Weighted cluster bounds for the t–J model on a chain with four-rings, hexagons and four sites per cell at n = 1/2

Spin-½ electrons move on an infinite one-dimensional lattice with sites A, B, C and D in each cell, and the operators c are projected so that no site is doubly occupied. Each cell's bonds, with the far end's cell offset in brackets, are of four types:
  α: A–B, B–D(1)
  β: A–C, D–C(1)
  γ: A–D
  δ: B–B(1)
Coordination numbers are 3 for A and D, 4 for B, and 2 for C.

  H = Σ_bonds [−t T_ij + J(S_i·S_j − (1/4) n_i n_j)],

with T_ij = Σ_σ (c†_iσ c_jσ + h.c.), n_i = n_i↑ + n_i↓ and S_i the spin at i. Here t = 1 and J = 0.4. There are n = 1/2 electrons per site, or 2 per cell, and e is the ground-state energy per site. How well do clusters of 2 to 10 sites bound e from below?

Bounds are rounded outwards (lower ones down, upper ones up). Unless stated otherwise, gaps and percentages come from the printed numbers.

Single bonds. First write H as a sum of two-site operators h.
  α, 2 per cell (1 = A, 2 = B): h = −T_12 + 0.4 S_1·S_2 − 0.1 n_1 n_2. With N = 0 to 2 electrons the lowest levels are 0, −1 and −0.4.
  β, 2 per cell (1 = A, 2 = C): the same h as α.
  γ, 1 per cell (1 = A, 2 = D): the same h as α.
  δ, 1 per cell (1 = B, 2 = B): the same h as α.
The minima add, so e ≥ [2 × (−1) + 2 × (−1) − 1 − 1]/4 = −1.5000.

Upper bounds come from trial states. Uncorrelated sites, filled at random, have energy −0.0375. A Fermi sea with one fixed spin direction on each site (a net spin of 0.25 per site) gives e ≤ −0.7799. Matrix-product states of bond dimension 16, 40 and 100 give e ≤ −0.7956, −0.8104 and −0.8157. A gap is the distance from a lower bound to −0.8157, relative to the energy −0.0375 + 0.8157 = 0.7782 gained over the uncorrelated sites.

Anderson's clusters. Averaging a ground state over the lattice's symmetries keeps its energy and gives equivalent terms equal means. The equivalent sites are A ~ D. So if a cluster operator h has the same total coefficient, for each type of term, as one cell of H − μ Σ n_i, then 4e − 2μ = ⟨h⟩, which is at least the lowest level λ of h over all sectors of particle number and Sᶻ. Each bound has its own best μ, and a cluster's means refer to a mixture of the lowest states of h with the right density. Several clusters (I, II, …) may share h, and then their λ add. In equal sharing, each of them counts once for every symmetric copy that it has per cell. The table gives the lower bound on e when each total is shared equally, and when the shares are optimized. Sites are named by position, so B1 is site B of cell 1.
row | sites | shape | bonds | largest sector | equal weights | optimized | gap | seconds
(a) | A0 B0 D0; A0 C0 D0; B0 A1 B1 | path; path; path | 1α 1γ; 1β 1γ; 1α 1δ | 6 | −1.2221 | −1.1820 | 47% | 0.2
(b) | A0 C0 D0; B0 A1 B1 | path; path | 1β 1γ; 1α 1δ | 6 | −1.1926 | −1.1820 | 47% | <0.1
(c) | B0 A1 B1 D1; A0 B0 D0 C1 | 4-ring; path | 2α 1γ 1δ; 1α 1β 1γ | 12 | −1.2358 | −1.1805 | 47% | 0.1
(d) | A0 B0 C0 D0; A0 B0 B1 D1 | star; star | 1α 1β 1γ; 2α 1δ | 12 | −1.1252 | −1.1162 | 39% | 0.1
(e) | B0 A1 B1 C1 D1 | 4-ring, one dangling site | 2α 1β 1γ 1δ | 30 | −1.0404 | −1.0204 | 26% | 0.1
(f) | B0 A1 B1 C1 D1 C2 | 4-ring, two dangling sites | 2α 2β 1γ 1δ | 90 | −0.9990 | −0.9990 | 24% | <0.1
(g) | A0 B0 D0 A1 B1 C1 D1 | 4-ring, two 6-rings | 3α 2β 2γ 1δ | 210 | −0.9546 | −0.9337 | 15% | 0.4
(h) | B0 D0 A1 B1 C1 D1 C2 | 4-ring, three dangling sites | 2α 3β 1γ 1δ | 210 | −1.0091 | −0.9772 | 21% | 0.3
(i) | B0 A1 B1 D1 A2 B2 C2 D2 | two 4-rings, four 6-rings | 4α 2β 2γ 2δ | 560 | −0.9014 | −0.8929 | 9.9% | 0.6
(j) | B0 A1 B1 C1 D1 A2 B2 C2 D2 | two 4-rings, four 6-rings, one dangling site | 4α 3β 2γ 2δ | 1680 | −0.9069 | −0.8804 | 8.3% | 3
(k) | A0 B0 D0 A1 B1 C1 D1 A2 C2 D2 | 4-ring, four 6-rings | 4α 4β 3γ 1δ | 4200 | −0.9095 | −0.8973 | 10% | 6
(l) | B0 A1 B1 C1 D1 A2 B2 C2 D2 C3 | two 4-rings, four 6-rings, two dangling sites | 4α 4β 2γ 2δ | 4200 | −0.9098 | −0.8756 | 7.7% | 7
With equal weights (c), (h), (j), (k) and (l) each lose to some smaller cluster. Optimized, (i) with 8 sites beats every equal-weight row.

Number the sites as listed, from 1. Row (b) has bonds β 12, γ 13 in I and α 23, δ 13 in II. Its optimized weights, at μ = −0.59, round to
  h on I = −2 T_12 − T_13 + 0.8 S_1·S_2 + 0.4 S_1·S_3 − 0.2 n_1 n_2 − 0.1 n_1 n_3 + 0.69 n_1 + 0.15 n_3 + 0.59 n_2.
  h on II = −2 T_23 − T_13 + 0.8 S_2·S_3 + 0.4 S_1·S_3 − 0.2 n_2 n_3 − 0.1 n_1 n_3 + 0.34 n_2 + 0.23 n_1 + 0.36 n_3.
With 0, 1, 2, … electrons the lowest levels are about 0.00, −1.651, −1.647, 0.48 on I; 0.00, −1.898, −1.900, −0.02 on II. The proved minima give e ≥ [−1.6507 − 1.8998 − 0.59 × 2]/4 ≥ −1.1827. A separate certificate, not shown, has less rounded coefficients, and its own minima over all particle numbers give −1.1820.

Row (d) has bonds α 12, β 13, γ 14 in I and α 12 24, δ 23 in II. Its optimized weights, at μ = −0.06, round to
  h on I = −T_12 − 2 T_13 − T_14 + 0.33 S_1·S_2 + 0.8 S_1·S_3 + 0.4 S_1·S_4 − 0.15 n_1 n_2 − 0.2 n_1 n_3 − 0.1 n_1 n_4 + 0.46 n_1 − 0.14 n_4 − 0.14 n_2 + 0.06 n_3.
  h on II = −(T_12 + T_24)/2 − T_23 + 0.47(S_1·S_2 + S_2·S_4)/2 + 0.4 S_2·S_3 − 0.05(n_1 n_2 + n_2 n_4)/2 − 0.1 n_2 n_3 − 0.2(n_1 + n_4)/2 + 0.2 n_2.
The levels are about 0.00, −2.24, −2.856, −2.76, −0.90 on I; 0.00, −1.15, −1.489, −1.453, −0.53 on II. The proved minima give e ≥ [−2.8559 − 1.4887 − 0.06 × 2]/4 ≥ −1.1162.

Row (e) has bonds α 15 23, β 24, γ 25, δ 13. Its optimized weights, at μ = −0.06, round to
  h = −0.48 T_15 − 1.52 T_23 − 2 T_24 − T_25 − T_13 − 0.24 S_1·S_5 + 1.04 S_2·S_3 + 0.8 S_2·S_4 + 0.4 S_2·S_5 + 0.4 S_1·S_3 − 0.06 n_1 n_5 − 0.14 n_2 n_3 − 0.2 n_2 n_4 − 0.1 n_2 n_5 − 0.1 n_1 n_3 + 0.38 n_2 − 0.26 n_5 − 0.1 n_1 + 0.16 n_3 + 0.06 n_4.
The levels are about 0.00, −2.63, −3.964, −3.959, −3.49, −1.51. The proved minimum gives e ≥ [−3.9638 − 0.06 × 2]/4 ≥ −1.0210. A separate certificate with less rounded coefficients gives −1.0204.

Row (i) has bonds α 14 23 38 56, β 47 57, γ 24 58, δ 13 36. In its certificate, at μ = −0.48, h is the sum over rows of the coefficient times the average of the operators.
operators | equal share | mean at equal shares (uncertified) | optimized coefficient, rounded
T_ij on α bonds, total −2:
  T_14, T_56 | 1/2 | 0.49 | −1.18
  T_23, T_38 | 1/2 | 0.54 | −0.82
S_i·S_j on α bonds, total 0.8:
  S_1·S_4, S_5·S_6 | 1/2 | −0.04 | 0.56
  S_2·S_3, S_3·S_8 | 1/2 | −0.07 | 0.24
n_i n_j on α bonds, total −0.2:
  n_1 n_4, n_5 n_6 | 1/2 | 0.21 | −0.29
  n_2 n_3, n_3 n_8 | 1/2 | 0.18 | 0.09
n_i on A and D, total 0.96:
  n_2, n_8 | 1/2 | 0.43 | 0.1
  n_4, n_5 | 1/2 | 0.54 | 0.86
n_i on B, total 0.48:
  n_1, n_6 | 2/3 | 0.49 | 0.33
  n_3 | 1/3 | 0.56 | 0.15
The terms that leave no choice add −2(T_47 + T_57)/2 − (T_24 + T_58)/2 − (T_13 + T_36)/2 + 0.8(S_4·S_7 + S_5·S_7)/2 − 0.2(n_4 n_7 + n_5 n_7)/2 + 0.4(S_2·S_4 + S_5·S_8)/2 − 0.1(n_2 n_4 + n_5 n_8)/2 + 0.4(S_1·S_3 + S_3·S_6)/2 − 0.1(n_1 n_3 + n_3 n_6)/2 + 0.48 n_7.
The levels are about 0.00, −1.34, −2.33, −2.577, −2.612, −2.56, −1.88, −1.07, 0.37. The proved minimum gives e ≥ [−2.6116 − 0.48 × 2]/4 = −0.8929. Equal weights let ⟨n_4⟩ exceed ⟨n_2⟩ by 0.11, and the optimum brings both to about 0.50.

Reweighting (i) gains 0.0085, or 10% of its gap at equal weights. By the unrounded bounds of separate runs, reweighting only n_i gives 63% of that gain, only T_ij gives 13%, only S_i·S_j gives 11% and only n_i n_j gives 5%. Reweighting all but n_i gives 43%, all but T_ij gives 88%, all but S_i·S_j gives 93% and all but n_i n_j gives 99%.

The gap 0.0772 of (i) splits among the terms of H by the difference of their uncertified means:
term | coefficient per site | mean in the bound | in the best trial state | part of the gap
T_ij on α bonds | −0.5 | 0.5215 | 0.4683 | 0.0266
T_ij on β bonds | −0.5 | 0.6422 | 0.5947 | 0.0238
T_ij on γ bonds | −0.25 | 0.5077 | 0.4895 | 0.0046
T_ij on δ bonds | −0.25 | 0.5345 | 0.4404 | 0.0235
S_i·S_j on α bonds | 0.2 | −0.0560 | −0.0478 | 0.0016
S_i·S_j on β bonds | 0.2 | −0.0066 | −0.0225 | −0.0032
S_i·S_j on δ bonds | 0.1 | −0.0593 | −0.0417 | 0.0018
Five smaller terms, not listed, make up −0.0016. These approximate parts add up to 0.0771.

Result: −0.8756 ≤ e ≤ −0.8157, a gap of 7.7%. The lower bound comes from row (l), by a separate certificate that is not shown. The best mean-field energy found, −0.7799, is too high by 0.0358 to 0.0957.